Closing an energy window from both sides: 6 electrons in 7 orbitals of the benzenium ion with its C3–H9 bond stretched to 2.25 Å

The benzenium ion (C₆H₇⁺, SMILES C1=C[CH+]C=CC1, with its heavy atoms numbered from the left), with its C3–H9 bond stretched from 1.08 to 2.25 Å. Bond lengths in Å: C1–C2, C4–C5 1.37; C2–C3, C3–C4 1.40. We keep 6 electrons in 7 delocalized RHF/6-31G orbitals, named by their main parts, and freeze the other 36. Filled in the mean field: 1 = σ(C4–C5), 2 = π(C1–C2–C3) + π(C3–C4–C5), 3 = π(C1–C2–C3) − π(C3–C4–C5). Empty: 4 = π*(C1–C2) − π*(C4–C5) + π*(C2–C3–C4), 5 = π*(C1–C2) + π*(C4–C5), 6 = π*(C1–C2) − π*(C4–C5) − π*(C2–C3–C4), 7 = σ*(C4–C5).

H = Σ h_pq E_pq + ½ Σ (pq|rs)(E_pq E_rs − δ_qr E_ps), where E_pq = a_p†a_q + b_p†b_q, and a and b annihilate up and down electrons. Our bounds are for this finite model, defined by these rounded integrals, with h_pq = h_qp, (pq|rs) = (qp|rs) = (rs|pq) and all others zero. Repulsion integrals under 15 were replaced by their mean field. All energies are in millihartree.
h11 = −3135, h22 = −2151, h33 = −2070, h44 = −1827, h55 = −1844, h66 = −1687, h77 = −1909, h17 = −59, h23 = 228, h24 = −27, h25 = −58, h26 = 61, h34 = 166, h35 = 52, h36 = −43, h45 = 142, h46 = −7, h56 = 273
(11|11) = 745, (11|22) = 327, (11|33) = 354, (11|44) = 318, (11|55) = 357, (11|66) = 340, (11|77) = 674, (22|22) = 342, (22|33) = 304, (22|44) = 315, (22|55) = 308, (22|66) = 340, (22|77) = 324, (33|33) = 321, (33|44) = 293, (33|55) = 329, (33|66) = 315, (33|77) = 346, (44|44) = 353, (44|55) = 305, (44|66) = 331, (44|77) = 317, (55|55) = 348, (55|66) = 329, (55|77) = 360, (66|66) = 358, (66|77) = 345, (77|77) = 664
(12|12) = 19, (13|13) = 31, (14|14) = 15, (17|17) = 148, (23|23) = 92, (24|24) = 70, (25|25) = 51, (26|26) = 52, (34|34) = 57, (35|35) = 81, (36|36) = 52, (45|45) = 56, (46|46) = 93, (56|56) = 115, (57|57) = 20, (67|67) = 17
(11|23) = −126, (11|24) = 36, (11|25) = 29, (11|26) = −24, (11|34) = −93, (11|36) = 22, (11|45) = −71, (11|46) = 25, (11|56) = −137, (22|17) = 30, (22|24) = −38, (22|35) = −44, (22|46) = −49, (33|24) = 23, (33|26) = −21, (33|46) = 17, (44|17) = −17, (44|24) = −30, (44|26) = 39, (44|35) = 18, (44|46) = −26, (55|24) = 26, (55|26) = −19, (55|46) = 26, (66|17) = 23, (66|24) = −28, (66|35) = −32, (66|46) = −38, (77|23) = −123, (77|24) = 30, (77|25) = 33, (77|26) = −24, (77|34) = −88, (77|36) = 23, (77|45) = −72, (77|46) = 23, (77|56) = −142
(12|13) = −24, (12|57) = 18, (12|67) = −16, (13|14) = −19, (13|57) = −23, (13|67) = 20, (14|57) = 15, (17|24) = −26, (17|25) = 42, (17|26) = −33, (17|34) = 22, (17|35) = −60, (17|36) = 46, (17|45) = 33, (17|46) = −42, (23|25) = −36, (23|34) = 54, (23|36) = −28, (23|45) = 42, (23|56) = 98, (24|26) = −20, (24|35) = 38, (24|46) = 76, (25|36) = 50, (25|45) = 18, (25|56) = −31, (26|35) = 41, (34|45) = 52, (34|56) = 66, (35|46) = 58, (36|45) = 26, (36|56) = −23, (45|56) = 55, (57|67) = −18

We want a narrow window on the energy E of the lowest singlet. Is the lower bound or the trial state more at fault? The variational 2-RDM (two-electron reduced density matrix) lower bound, or bootstrap, is a semidefinite program. Its unknowns are the one- and two-body moments (expectation values), and it minimizes ⟨H⟩ under conditions that the true state meets. The moments that it finds, the minimizer, need not be those of any state. They can be taken real, and averaged over spin rotations and the changes of orbitals' signs that leave H unchanged. We start with the sum rules ⟨N⟩ = 6, ⟨E_pq N⟩ = 6⟨E_pq⟩ and ⟨S²⟩ = 0, and with ⟨O†O⟩ ≥ 0 for every O that removes two electrons (the P condition), adds two (Q) or moves one (G). At each step we try further conditions, going on to larger ones, up to a limit, if none gains much. We shortlist them by their results, and from that list keep the cheapest that gains at least two thirds as much as the best. We then try some larger trial states, and take the smallest that would gain more than that condition did. As if full CI were out of reach, we allow at most 416 coefficients.

For orbital 1, say, α1 = a1†a1, β1 = b1†b1, α1′ = 1 − α1, n1 = E11, m1 = 2 − n1, S1 is its spin, and z1, s1 and d1 project on zero, single and double occupation. A configuration lists the number of electrons in each orbital. The upper bound comes from a cheap configuration-interaction (CI) trial state, here CI in the configurations 2220000, 2200200, 0220002, 1210101, 2110110, 2111100, 2022000 and 2202000, at −9698.770. Its main configurations, with their weights rounded down, are 2220000 95.0%, 2200200 1.4%, 2110110 0.87%, 2202000 0.69%, 2022000 0.68%, 2111100 0.63%. We start from the minimizer's likeliest configuration, and add others, now and later, in order of their gains in perturbation theory. Numbers are computed in floating point unless they are called proved. Proved bounds are rounded outwards. Unproved energies and gains can be off by 1 in their last digit, as we round them so that they add up. Working uses the printed numbers, an expectation value given without working uses the unrounded moments, and a 0 may be a small number rounded.

Step 1. P, Q and G give −9728.020, which leaves a gap of 29.250. We show a few of the moments, rounded, in units of 10⁻⁴. We mostly pick ones that differ a lot from the trial state's, or that a test below depends on.
moment | meaning | trial state | minimizer
m2 | holes in orbital 2 | 289 | 625
n6 | electrons in orbital 6 | 88 | 302
m1n7 | holes in σ(C4–C5) times electrons in σ*(C4–C5) | 155 | 241
m2n4 | holes in orbital 2 times electrons in orbital 4 | 339 | 767
m3n4 | holes in orbital 3 times electrons in orbital 4 | 342 | 819
n4n7 | electrons in orbital 4 times electrons in σ*(C4–C5) | 0 | 141
E71E63 | electrons from σ(C4–C5) to σ*(C4–C5) and from orbital 3 to orbital 6 | 0 | −916
Against the trial state, the minimizer changes the terms of H that move no electrons by +36.77. Among the others, it saves most on moving two electrons from σ(C4–C5) and orbital 3 to orbital 6 and σ*(C4–C5) (−8.43), then two electrons from σ(C4–C5) and orbital 2 to orbital 5 and σ*(C4–C5) (−7.30), then two electrons from orbitals 2 and 3 to orbitals 5 and 6 (−6.49).
With K = n4 + n5 + n6 + n7 electrons excited, ⟨K(K − 1)⟩/⟨K⟩ would be 1 for double excitations alone. It is 1.00 in the trial state and 1.67 in the minimizer, whose excitations come in larger bunches.

Erdahl's T1 condition is ⟨O†O + OO†⟩ ≥ 0 for any sum O of products of three annihilators. The three-body terms cancel. T2 is like T1, but for products of a creator followed by two annihilators. The negative eigenvalues of the whole T1 matrix, over spin orbitals, add up to −1697 in those units, with most weight on products of the orbitals 234 (13%), 245 (8%), 137 (6%) and 246 (5%). Those of T2 add up to −8596, led by 3†24 (4%), 5†24 (3%), 2†23 (3%) and 4†24 (2%).

To find the numbered tests, we scan thousands of simple inequalities at the minimizer, and pick a few that it breaks, favouring short ones with a large estimated gain.

(1) This tests the amplitude for moving two electrons from orbitals 2 and 3 to orbitals 5 and 6 with the T1 operators u = a2b3a4, v = a4a5b6 and w = a4b5a6, writing (u,v) for ⟨u†v + vu†⟩.
(u,u) = ⟨α2β3α4 + α2′β3′α4′⟩ = ⟨½ n4 + ¼ m2m3 − ¼ m2n4 − ¼ m3n4 − ⅓ S2·S3 + ⅓ S2·S4 − ⅓ S3·S4⟩ = ½(595) + ¼(616) − ¼(767) − ¼(819) − ⅓(−42) + ⅓(−75) − ⅓(6) = 42
(v,v) = ⟨α4α5β6 + α4′α5′β6′⟩ = ⟨1 − ½ n4 − ½ n5 − ½ n6 + ¼ n4n5 + ¼ n4n6 + ¼ n5n6 + ⅓ S4·S5 − ⅓ S4·S6 − ⅓ S5·S6⟩ = 10000 − ½(595) − ½(639) − ½(302) + ¼(288) + ¼(146) + ¼(209) + ⅓(0) − ⅓(−5) − ⅓(−118) ≈ 9434
(w,w) = ⟨α4β5α6 + α4′β5′α6′⟩ = ⟨1 − ½ n4 − ½ n5 − ½ n6 + ¼ n4n5 + ¼ n4n6 + ¼ n5n6 − ⅓ S4·S5 + ⅓ S4·S6 − ⅓ S5·S6⟩ = 10000 − ½(595) − ½(639) − ½(302) + ¼(288) + ¼(146) + ¼(209) − ⅓(0) + ⅓(−5) − ⅓(−118) ≈ 9430
(u,v) = ⟨a5†b6†b3a2⟩ = ⟨⅓ E52E63 + ⅙ E62E53⟩ = ⅓(−1526) + ⅙(−973) ≈ −671
(u,w) = ⟨−a6†b5†b3a2⟩ = ⟨−⅙ E52E63 − ⅓ E62E53⟩ = −⅙(−1526) − ⅓(−973) ≈ 579
(v,w) = ⟨−a5†b6†b5a6⟩ = ⟨⅔ S5·S6⟩ = ⅔(−118) ≈ −79
For O = 15u + v − w, (O,O) = 225(42) + 9434 + 9430 + 30(−671) − 30(579) − 2(−79) = −9028, which is impossible. The trial state gives 2595. Mixing in 9028/11623 ≈ 78% of the trial state would repair it, so alone it can close at most that much of the gap.

(2) An odd number of electrons in σ(C4–C5), orbital 4 and σ*(C4–C5) leaves a net spin. With Y = m1 + n4 − n7 − 1 and T = S1 + S4 + S7, Y + 2Tz is odd, so its square is at least 1, and averaging over rotations gives 3Y² + 4T² ≥ 3.
⟨Y²⟩ = ⟨1 − m1 − n4 + 3 n7 + 2 z1 + 2 d4 + 2 d7 + 2 m1n4 − 2 m1n7 − 2 n4n7⟩ = 10000 − 183 − 595 + 3(170) + 2(42) + 2(242) + 2(35) + 2(70) − 2(241) − 2(141) = 9746
⟨T²⟩ = ⟨¾ s1 + ¾ s4 + ¾ s7 + 2 S1·S4 + 2 S1·S7 + 2 S4·S7⟩ = ¾(98) + ¾(110) + ¾(100) + 2(−10) + 2(−73) + 2(2) = 69
⟨3Y² + 4T² − 3⟩ = 3(9746) + 4(69) − 30000 = −486, which is impossible. The trial state gives 1.6.

T2′ extends T2 by letting each of its two squares add its own single annihilators, on any of the same orbitals, to O. Braces limit O to some orbitals. Three sets in braces give the orbitals for each of O's three factors. Doublet or quartet limits O to that spin. We can ask that a few orbitals have a positive reduced density matrix, with only the electron numbers and spins that the other orbitals can complete. Its higher moments are new unknowns, shared with any other condition on those orbitals.
A condition's cost is its number of Lagrange multipliers: one for an equation or inequality, and r(r + 1)/2 for each spin block with r rows, which makes 3724 for P, Q and G. Its least eigenvalue is that of its matrix at the current minimizer, in the moments' units, with a row for each distinct product of operators. Its gain is the rise in the bound when we add it and solve again. A density matrix has a row for each allowed state. Higher moments are chosen to make the least eigenvalue as large as possible, even where kept conditions share them.
To search for good orbitals for a type of condition, we estimate the gains of many choices, solve with up to three of the most promising, and list the best. Other candidates may just take the orbitals of a numbered test. In all we solve with 13 conditions, and list 7.
condition | cost | least eigenvalue | gain
(1) alone | 1 | – | 0.203
(2) alone | 1 | – | 0.108
quartet T2 on {3,4,6} | 45 | −31 | 0.399
(2) for every choice of orbitals | 105 | – | 0.108
density matrices of {2,4,6} and {3,4,6} | 210 | −4.4 | 1.032
T2 on {2,3,4,5,6}†{4}{2,6} | 265 | −30 | 0.252
T2′ on {2,4}†{2,6}{2,4,6} | 274 | −26 | 0.234
We keep the density matrices of {2,4,6} and {3,4,6}, and the gap falls to 28.218.

We can also lower the upper bound. The trial state has 11 coefficients, one for each spin-adapted configuration, and we try some with more.
trial state | coefficients | fall in energy
the same CI with 1210011, 1120101, 2020020, 2020200, 1120011, 2200020, 1211001 and 2021010 added | 23 | 16.344
CI with no singly occupied orbital (DOCI) | 35 | −17.464
CISD (up to two electrons moved from 2220000) | 91 | 18.335
CI with at most two singly occupied orbitals | 245 | −15.239
We move to the same CI with 1210011, 1120101, 2020020, 2020200, 1120011, 2200020, 1211001 and 2021010 added, at −9715.114, and the gap falls to 11.874.

Step 2.
moment | meaning | trial state | minimizer
m3 | holes in orbital 3 | 572 | 896
n4 | electrons in orbital 4 | 310 | 615
m3n7 | holes in orbital 3 times electrons in σ*(C4–C5) | 53 | 142
n4n7 | electrons in orbital 4 times electrons in σ*(C4–C5) | 6 | 157
E52E63 | electrons from orbital 2 to orbital 5 and from orbital 3 to orbital 6 | −1241 | −1523
⟨K(K − 1)⟩/⟨K⟩ is 1.59, against 1.00 in the trial state.

The negative eigenvalues of T1 add up to −1522, led by 234 (11%), 245 (7%), 137 (7%) and 345 (5%). Those of T2 add up to −7075, led by 3†24 (3%), 4†17 (3%), 5†34 (3%) and 2†23 (3%).

(3) An odd number of electrons in σ(C4–C5), orbital 4 and σ*(C4–C5) leaves a net spin. With Y = m1 + n4 − n7 − 1 and T = S1 − S4 + S7, Y + 2Tz is odd, so 3Y² + 4T² ≥ 3.
⟨Y²⟩ = ⟨1 − m1 − n4 + 3 n7 + 2 z1 + 2 d4 + 2 d7 + 2 m1n4 − 2 m1n7 − 2 n4n7⟩ = 10000 − 186 − 615 + 3(171) + 2(43) + 2(224) + 2(35) + 2(78) − 2(243) − 2(157) = 9672
⟨T²⟩ = ⟨¾ s1 + ¾ s4 + ¾ s7 − 2 S1·S4 + 2 S1·S7 − 2 S4·S7⟩ = ¾(100) + ¾(168) + ¾(100) − 2(−12) + 2(−73) − 2(−2) = 158
⟨3Y² + 4T² − 3⟩ = 3(9672) + 4(158) − 30000 = −352, which is impossible. The trial state gives 1.2.

(4) This tests a diagonal element of T1 on σ(C4–C5), orbital 3 and σ*(C4–C5), with u = a1a3a7.
(u,u) = ⟨α1α3α7 + α1′α3′α7′⟩ = ⟨½ n7 + ¼ m1m3 − ¼ m1n7 − ¼ m3n7 + ⅓ S1·S3 + ⅓ S1·S7 + ⅓ S3·S7⟩ = ½(171) + ¼(94) − ¼(243) − ¼(142) + ⅓(−13) + ⅓(−73) + ⅓(4) ≈ −14.6, which is impossible. The trial state gives 0.

We solve with 25 conditions, and list 9. From a long list like this one we also drop some at random, but never the best of all.
condition | cost | least eigenvalue | gain
(4) alone | 1 | – | 0.053
T1 on {1,3,7} | 37 | −15 | 0.053
quartet T2 on {3,4,6} | 45 | 0.78 | 0.000
density matrix of {1,4,7} | 105 | −1.9 | 0.213
density matrices of {1,4,7}, {3,4,5} and {3,5,6} | 315 | −2.3 | 0.438
T1 on {2,4,6}{2,3,4,5}{3,4,5,6} | 796 | −86 | 3.096
T1 on {2,3,4,5,6} | 875 | −94 | 3.281
T2′ on {3,4,5,6}†{2,3}{4,5} | 1039 | −38 | 0.508
quartet T2 on {2,3,4,5,6} | 1275 | −66 | 2.804
We keep T1 on {2,4,6}{2,3,4,5}{3,4,5,6}, and the gap falls to 8.778.

trial state | coefficients | fall in energy
the same CI with 1121001, 2002200, 2201010, 2000220, 2120010, 2011110, 0200202 and 0110112 added | 34 | 2.793
CI with a fixed number of electrons in each group of orbitals (2 in {1,7}, 2 in {2,4}, 2 in {3,5}, 0 in {6}) | 37 | −27.771
multireference CISD (up to two electrons moved from 2220000 or 2200200) | 148 | 3.403
CISDT (up to three electrons moved from 2220000) | 255 | 2.779
We move to multireference CISD (up to two electrons moved from 2220000 or 2200200), at −9718.517, and the gap falls to 5.375.

Step 3.
moment | meaning | trial state | minimizer
n4 | electrons in orbital 4 | 369 | 491
z1 | σ(C4–C5) empty | 28 | 41
m1n4 | holes in σ(C4–C5) times electrons in orbital 4 | 14 | 119
m2m3 | holes in orbital 2 times holes in orbital 3 | 207 | 429
E42E53 | electrons from orbital 2 to orbital 4 and from orbital 3 to orbital 5 | −1724 | −2044
Against the trial state, the minimizer changes the terms of H that move no electrons by +12.82. Among the others, it saves most on moving two electrons from orbitals 2 and 3 to orbitals 4 and 5 (−2.43), then two electrons from orbitals 2 and 3 to orbitals 5 and 6 (−2.43), then a pair from σ(C4–C5) to σ*(C4–C5) (−2.03).
⟨K(K − 1)⟩/⟨K⟩ is 1.52, against 1.04 in the trial state.

The negative eigenvalues of T1 add up to −524, led by 145 (8%), 147 (7%), 137 (6%) and 127 (6%). Those of T2 add up to −3439, led by 5†26 (2%), 7†17 (2%), 4†17 (2%) and 4†27 (2%).

(5) This tests the amplitude for moving an electron from orbital 4 to orbital 5 with the T1 operators u = a1a4a7 and v = a1a5a7.
(u,u) = ⟨α1α4α7 + α1′α4′α7′⟩ = ⟨½ m1 − ¼ m1n4 − ¼ m1n7 + ¼ n4n7 + ⅓ S1·S4 + ⅓ S1·S7 + ⅓ S4·S7⟩ = ½(179) − ¼(119) − ¼(244) + ¼(109) + ⅓(−4) + ⅓(−72) + ⅓(−8) = −2, which is already impossible
(v,v) = ⟨α1α5α7 + α1′α5′α7′⟩ = ⟨½ m1 − ¼ m1n5 − ¼ m1n7 + ¼ n5n7 + ⅓ S1·S5 + ⅓ S1·S7 + ⅓ S5·S7⟩ = ½(179) − ¼(113) − ¼(244) + ¼(114) + ⅓(10) + ⅓(−72) + ⅓(−9) ≈ 5.1
(u,v) = ⟨−a5†a4α1′ + a5†a4α7⟩ = ⟨−⅙ E54m1 + ⅙ E54n7 − ⅙ E51E14 − ⅙ E74E57⟩ = −⅙(−9) + ⅙(26) − ⅙(−11) − ⅙(−8) = 9
For O = 2u − v, (O,O) = 4(−2) + 5.1 − 4(9) ≈ −39, which is impossible. The trial state gives 0.8.

(6) An odd number of electrons in orbital 4 leaves a net spin. With Y = n4 − 1 and T = 2 S1 + S4 + 2 S7, Y + 2Tz is odd, so 3Y² + 4T² ≥ 3.
⟨Y²⟩ = ⟨1 − n4 + 2 d4⟩ = 10000 − 491 + 2(169) = 9847
⟨T²⟩ = ⟨3 s1 + ¾ s4 + 3 s7 + 4 S1·S4 + 8 S1·S7 + 4 S4·S7⟩ = 3(96) + ¾(152) + 3(101) + 4(−4) + 8(−72) + 4(−8) = 81
⟨3Y² + 4T² − 3⟩ = 3(9847) + 4(81) − 30000 = −135, which is impossible. The trial state gives 4.

We solve with 22 conditions, and list 9.
condition | cost | least eigenvalue | gain
T1 on {1}{7}{4,5} | 13 | −8.4 | 0.075
(6) for every choice of orbitals | 105 | – | 0.032
density matrix of {1,4,7} | 105 | −0.41 | 0.076
T1 on {2,3,4,5,6} | 875 | −18 | 0.185
density matrix of {1,4,5,7} | 902 | −0.35 | 0.249
density matrices of {1,3,4,7} and {1,4,5,7} | 1804 | −0.35 | 0.327
T2′ on {2,3,4,5,6}†{2,3}{3,4,5,6} | 4285 | −17 | 0.498
all of T1 | 6958 | −34 | 1.334
T2′ on {1,4,5,6}†{1,2,3}{3,4,5,6,7} | 10111 | −16 | 0.373
The last addition has cut the gain of T1 on {2,3,4,5,6} from 3.281 to 0.185. We keep all of T1, and the gap falls to 4.041.

trial state | coefficients | fall in energy
the same CI with 0110112, 2011110 and 1012101 added | 154 | 0.562
the same CI with 0110112, 2011110, 1012101, 0111102, 0022002, 0202002, 1010211 and 1201011 added | 162 | 0.983
multireference CISD (up to two electrons moved from 2220000, 2200200 or 2110110) | 275 | 0.800
The condition gained more, so the trial state stays.

Step 4.
moment | meaning | trial state | minimizer
m3 | holes in orbital 3 | 658 | 768
n4 | electrons in orbital 4 | 369 | 467
m2m3 | holes in orbital 2 times holes in orbital 3 | 207 | 380
E71² | a pair from σ(C4–C5) to σ*(C4–C5) | −1022 | −1108
E42E53 | electrons from orbital 2 to orbital 4 and from orbital 3 to orbital 5 | −1724 | −2020
⟨K(K − 1)⟩/⟨K⟩ is 1.34, against 1.04 in the trial state.

The whole T1 matrix has hardly any negative part. The negative eigenvalues of T2 add up to −943, led by 5†26 (6%), 5†36 (5%), 6†35 (5%) and 6†45 (4%).

condition | cost | least eigenvalue | gain
quartet T1 | 630 | 0 | 0.000
density matrices of {2,3,5,6} and {3,4,5,6} | 1804 | −0.50 | 0.475
T2′ on {2,3,4,5,6}†{2,3}{3,4,5,6} | 4285 | −11 | 0.183
T2 on {2,3,4,5,6}†{2,3,4,6}{2,3,4,5,6} | 8535 | −21 | 0.889
T2′ on {2,3,4,5,6}†{2,3,4,5}{2,3,4,6} | 9150 | −25 | 0.947
We keep T2 on {2,3,4,5,6}†{2,3,4,6}{2,3,4,5,6}, and the gap falls to 3.152.

trial state | coefficients | fall in energy
the same CI with 0110112, 2011110 and 1012101 added | 154 | 0.562
the same CI with 0110112, 2011110, 1012101, 0111102, 0022002, 0202002, 1010211 and 1201011 added | 162 | 0.983
multireference CISD (up to two electrons moved from 2220000, 2200200 or 2110110) | 275 | 0.800
We move to the same CI with 0110112, 2011110, 1012101, 0111102, 0022002, 0202002, 1010211 and 1201011 added, at −9719.500, and the gap falls to 2.169.

Step 5.
moment | meaning | trial state | minimizer
m2 | holes in orbital 2 | 488 | 528
m3 | holes in orbital 3 | 678 | 730
n4 | electrons in orbital 4 | 395 | 436
E42E53 | electrons from orbital 2 to orbital 4 and from orbital 3 to orbital 5 | −1772 | −1904
E71E63 | electrons from σ(C4–C5) to σ*(C4–C5) and from orbital 3 to orbital 6 | −816 | −898
Against the trial state, the minimizer changes the terms of H that move no electrons by +5.58. Among the others, it saves most on moving two electrons from orbitals 2 and 3 to orbitals 4 and 5 (−1.00), then two electrons from σ(C4–C5) and orbital 3 to orbital 6 and σ*(C4–C5) (−0.76), then two electrons from σ(C4–C5) and orbital 2 to orbital 5 and σ*(C4–C5) (−0.53).

The whole T1 matrix has hardly any negative part. The negative eigenvalues of T2 add up to −197, led by 7†17 (9%), 1†17 (5%), 3†15 (4%) and 4†17 (3%).

We solve with 9 conditions, and list 7.
condition | cost | least eigenvalue | gain
quartet T1 | 630 | 0 | 0.000
density matrix of {1,4,5,7} | 902 | −0.02 | 0.016
density matrices of {1,2,4,7} and {1,4,5,7} | 1804 | −0.03 | 0.021
T2 on {1,3,4,5,7}†{1,7}{2,3,4,5,7} | 5595 | −1.5 | 0.022
T2′ on {2,3,4,5,6}†{2,3,4,5}{2,3,4,6} | 9150 | −1.8 | 0.067
quartet T2 | 10878 | −1.7 | 0.040
T2′ on {1,2,3,4,5,6,7}†{1,2,3,4,6}{1,2,3,5,6} | 37443 | −11 | 0.553
We keep T2′ on {1,2,3,4,5,6,7}†{1,2,3,4,6}{1,2,3,5,6}, and the gap falls to 1.616.

trial state | coefficients | fall in energy
the same CI with 2002020, 1100121 and 1111101 added | 170 | 0.222
the same CI with 2002020, 1100121, 1111101, 0020202, 1012011, 1022001, 1021101 and 1202001 added | 177 | 0.459
The condition gained more, so the trial state stays.

We stop here, as the conditions have grown too costly.

These five additions cost 53942. Leaving out each addition in turn would lose 0.000, 0.000, 0.118, 0.014 and 0.553. So T1 on {2,4,6}{2,3,4,5}{3,4,5,6}, for one, could now be dropped. For comparison, with the last trial state, P, Q and G would leave 3.157 with all of T1 at a cost of 6958, or 1.204 with all of T2′ at a cost of 74781.

For the conditions that we kept, the Lagrange multipliers write H as a constant plus terms with nonnegative expectation values (a sum-of-squares certificate, too long to print). Rounding them and the trial state, checking in exact arithmetic and rounding the result outwards proves −9721.117 ≤ E ≤ −9719.499.
Evaluating the certificate in the trial state shows where the remaining gap is, rounded so as to add up: 0.112 in P, 0.025 in Q, 0.561 in G, 0.140 in all of T1, 0.071 in T2 on {2,3,4,5,6}†{2,3,4,6}{2,3,4,5,6} and 0.707 in T2′ on {1,2,3,4,5,6,7}†{1,2,3,4,6}{1,2,3,5,6}. The other conditions have under 0.001 each. Full CI, which is affordable here, gives −9720.401, so 0.901 of the gap is the trial state's own error.